Rabi-coupled bosons on the three-leg ladder at filling 1

Each site of the infinite three-leg ladder (A sites on the middle leg, B sites on the outer two) holds any number of bosons a and b, with n = n_a + n_b. An A site (1/3 of all) has 2 middle bonds and 2 rung bonds, and a B site has 2 outer bonds and 1 rung bond.
H = −Σ_middle K_ij − 2 Σ_outer K_ij − 2 Σ_rung K_ij + Σ u_i, with K_ij = a_i†a_j + b_i†b_j + h.c. and u = 15n_a(n_a − 1) + 15n_b(n_b − 1) + 90n_a n_b − (a†b + b†a).
Bound e, the lowest energy per site at mean density ⟨n⟩ = 1.

Bounds and percentage ranges are rounded outwards (lower ends down, upper ends up). Gaps and other percentages come from the printed numbers.

Anderson's bound writes H as a sum of overlapping cluster Hamiltonians h, each at least its lowest level. A chemical potential handles the density: replacing u by v = u − 2n shifts e by −2. Each h conserves N = Σ n, so small N can be diagonalized (levels at or near the minimum are rounded down, to certified floors). For the tail of large N, h is bounded by a sum of one-site floors, since ±K_ij ≤ n_i + n_j, and minimizing over the composition, with a†b + b†a ≤ n, gives u ≥ 15n² − 16n.
A middle bond has h = −K₁₂ + (1/6)(v₁ + v₂). On |b, b⟩, |a, b⟩, |a, a⟩, |b², 0⟩, |ab, 0⟩, |a², 0⟩ (symmetrized) it is [−2/3, −(1/6)√2, 0, −2, 0, 0; −(1/6)√2, −2/3, −(1/6)√2, 0, −2, 0; 0, −(1/6)√2, −2/3, 0, 0, −2; −2, 0, 0, 13/3, −(1/6)√2, 0; 0, −2, 0, −(1/6)√2, 43/3, −(1/6)√2; 0, 0, −2, 0, −(1/6)√2, 13/3]. For N = 0…2 the lowest levels are 0, −1.5, −1.5422. For whole n the floor is 2.5n² − 4n ≥ 3n − 4.5 on each end, so h ≥ 3N − 9, which is at least 0 from N = 3 on.
An outer bond has h = −2K₁₂ + (1/3)(v₁ + v₂). For N = 0…2 the lowest levels are 0, −3, −3.0844. For whole n the floor is 5n² − 8n ≥ 8n − 12 on each end, so h ≥ 8N − 24, which is at least 0 from N = 3 on.
A rung bond, from A to B, has h = −2K₁₂ + (1/3)v₁ + (1/3)v₂. For N = 0…2 the lowest levels are 0, −3, −3.0844. For whole n the floor is 5n² − 8n ≥ 8n − 12 on A and 5n² − 8n ≥ 8n − 12 on B, so h ≥ 8N − 24, which is at least 0 from N = 3 on.
So e ≥ 2 + 1/3 × (−1.5422) + 2/3 × (−3.0844) + 2/3 × (−3.0844) ≥ −2.627.

For the star of bonds around an A site, let h be 0.77u − 11.07n at the centre, plus the mean of 0.05u − 0.01n − K over its 2 middle neighbours, plus the mean of 0.18u − 1.56n − 2K over its 2 rung neighbours. For N = 0…8 the lowest levels are 0, −12.06, −13.265, −14.127, −14.275, −14.292, −13.695, −12.967, −11.912, and none is below −10.627 from there to N = 11. For whole n the floor is 11.55n² − 26.39n ≥ 1.8n − 16.64 on the centre, 0.375n² − 0.905n ≥ 1.8n − 4.82 on each of 2 tips and 1.35n² − 3.22n ≥ 1.8n − 4.64 on each of 2 tips, so h ≥ 1.8N − 35.56, which is at least −13.96 from N = 12 on.
For the star of bonds around a B site, let h be 0.76u − 10.8n at the centre, plus the mean of 0.15u − 0.9n − 2K over its 2 outer neighbours, plus 0.09u − 0.7n − K for its rung neighbour. For N = 0…7 the lowest levels are 0, −11.828, −12.962, −13.748, −14.1715, −13.004, −11.477, −9.394. For whole n the floor is 11.4n² − 25.96n ≥ 3n − 17.56 on the centre, 1.125n² − 2.65n ≥ 3n − 6.825 on each of 2 tips and 1.35n² − 3.14n ≥ 3n − 6.88 on one tip, so h ≥ 3N − 38.09, which is at least −14.09 from N = 8 on.
The stars add up to H with u replaced by u − 12.48n, so e ≥ 12.48 + 1/3 × (−14.292) + 2/3 × (−14.1715) ≥ −1.732.

Trial states bound e from above. The best Gutzwiller product of one-site states that was found has n = 1. On-site energy −1 and hopping 0 give e ≤ −1.000. Products of clusters of 2 sites, holding 1/4 of the outer bonds and 1/2 of the rung bonds, give −1.175. A pair gas starts from n = 1 everywhere, each site in its lowest state, with energy −1. Exciting a bond to the normalized first-order correction to its two sites costs Δ = 37.66, with matrix element τ = 1.811, 3.622 and 3.622 on middle, outer and rung bonds. Let ψ be the square root of a distribution that excites disjoint bonds with weight y² each, y = 0.046, 0.092 and 0.093. As ψ ≥ 0 and no off-diagonal element of H is positive, other hops can be dropped, and a bond that is excited with probability w adds at most w(Δ − 2τ/y). The monomer–dimer recursion gives w ≥ 0.002033, 0.008119 and 0.008331. With 1/3, 2/3 and 2/3 bonds per site that adds at most −0.473, so e ≤ −1.473. Matrix-product states of bond dimension 2, 4, 8 and 12 give −1.166, −1.397, −1.495 and −1.503.

In the table, a cluster's bonds first have equal weights within a class, each with its share of its ends. Then each u, n and bond gets its own weight. The chemical potential is optimized for every entry. Sectors up to the listed N (lower for a row's smaller clusters) are certified one by one, on symmetric states, which hold the lowest level by Perron–Frobenius. Gaps from the reweighted bounds to −1.503 are relative to T = 1.03, the size of the hopping energy in the matrix-product state.
clusters | sites | N ≤ | states in the largest sector | e ≥ (equal) | e ≥ (reweighted) | gap | seconds
bonds | 2, 2, 2 | 18 | 1330 | −2.627 | −2.627 | 109% | 0.7
pairs of adjacent bonds of one class | 3, 3, 3 | 6 | 246 | −2.122 | −2.070 | 55% | 0.3
4-rings | 4 | 8 | 3235 | −1.905 | −1.905 | 39% | 0.3
stars | 5, 4 | 11 | 48152 | −1.843 | −1.732 | 22% | 40

Once averaged over the lattice's symmetries, a state has the same ⟨n⟩, ⟨u⟩ and ⟨K⟩ throughout each class, and reweighting exploits that. The optimum of the equally weighted stars has these uncertified averages:
part | averages | its best share of the class's u or K
α: 1 A site of degree 4 | ⟨n⟩ = 1.00, ⟨u⟩ = 0.20 | 0.77
β: 2 A sites of degree 1 | ⟨n⟩ = 1.00, ⟨u⟩ = −0.74 | 0.05
γ: 2 B sites of degree 1 | ⟨n⟩ = 1.00, ⟨u⟩ = −0.25 | 0.09
2 middle bonds α–β | ⟨K⟩ = 0.34 | 1.00
2 rung bonds α–γ | ⟨K⟩ = 0.65 | 0.50
δ: 1 B site of degree 3 | ⟨n⟩ = 1.00, ⟨u⟩ = 0.34 | 0.76
ε: 2 B sites of degree 1 | ⟨n⟩ = 1.00, ⟨u⟩ = −0.23 | 0.15
ζ: 1 A site of degree 1 | ⟨n⟩ = 1.00, ⟨u⟩ = −0.50 | 0.18
2 outer bonds δ–ε | ⟨K⟩ = 0.67 | 1.00
1 rung bond δ–ζ | ⟨K⟩ = 0.52 | 0.50
After reweighting, ⟨u⟩ = −0.09 on A sites, ⟨u⟩ = −0.0003 on B sites, ⟨K⟩ = 0.42 on middle bonds, ⟨K⟩ = 0.58 on rung bonds and ⟨K⟩ = 0.59 on outer bonds. Leaving the weights of n, of u or of the bonds unoptimized gives −1.785, −1.839 or −1.741. With all weights free, also making equivalent sites agree on every P(n) up to n = 4 gives −1.718. Thus −1.718 ≤ e ≤ −1.503, and the Gutzwiller bound is too high by 48% to 70% of T.

With the hopping scaled by s, using reweighted 4-rings:
s | e ≥ | Gutzwiller e ≤
1/4 | −1.053 | −1.000
1/2 | −1.214 | −1.000
3/4 | −1.492 | −1.000
5/4 | −2.479 | −1.017
3/2 | −3.239 | −1.605
2 | −5.231 | −3.496
As e is concave in s, the true hopping energy at s = 1 is at least (−3.239 + 1.503)/0.5 = −3.472 and at most (−1.503 + 1.053)/0.75 = −0.6.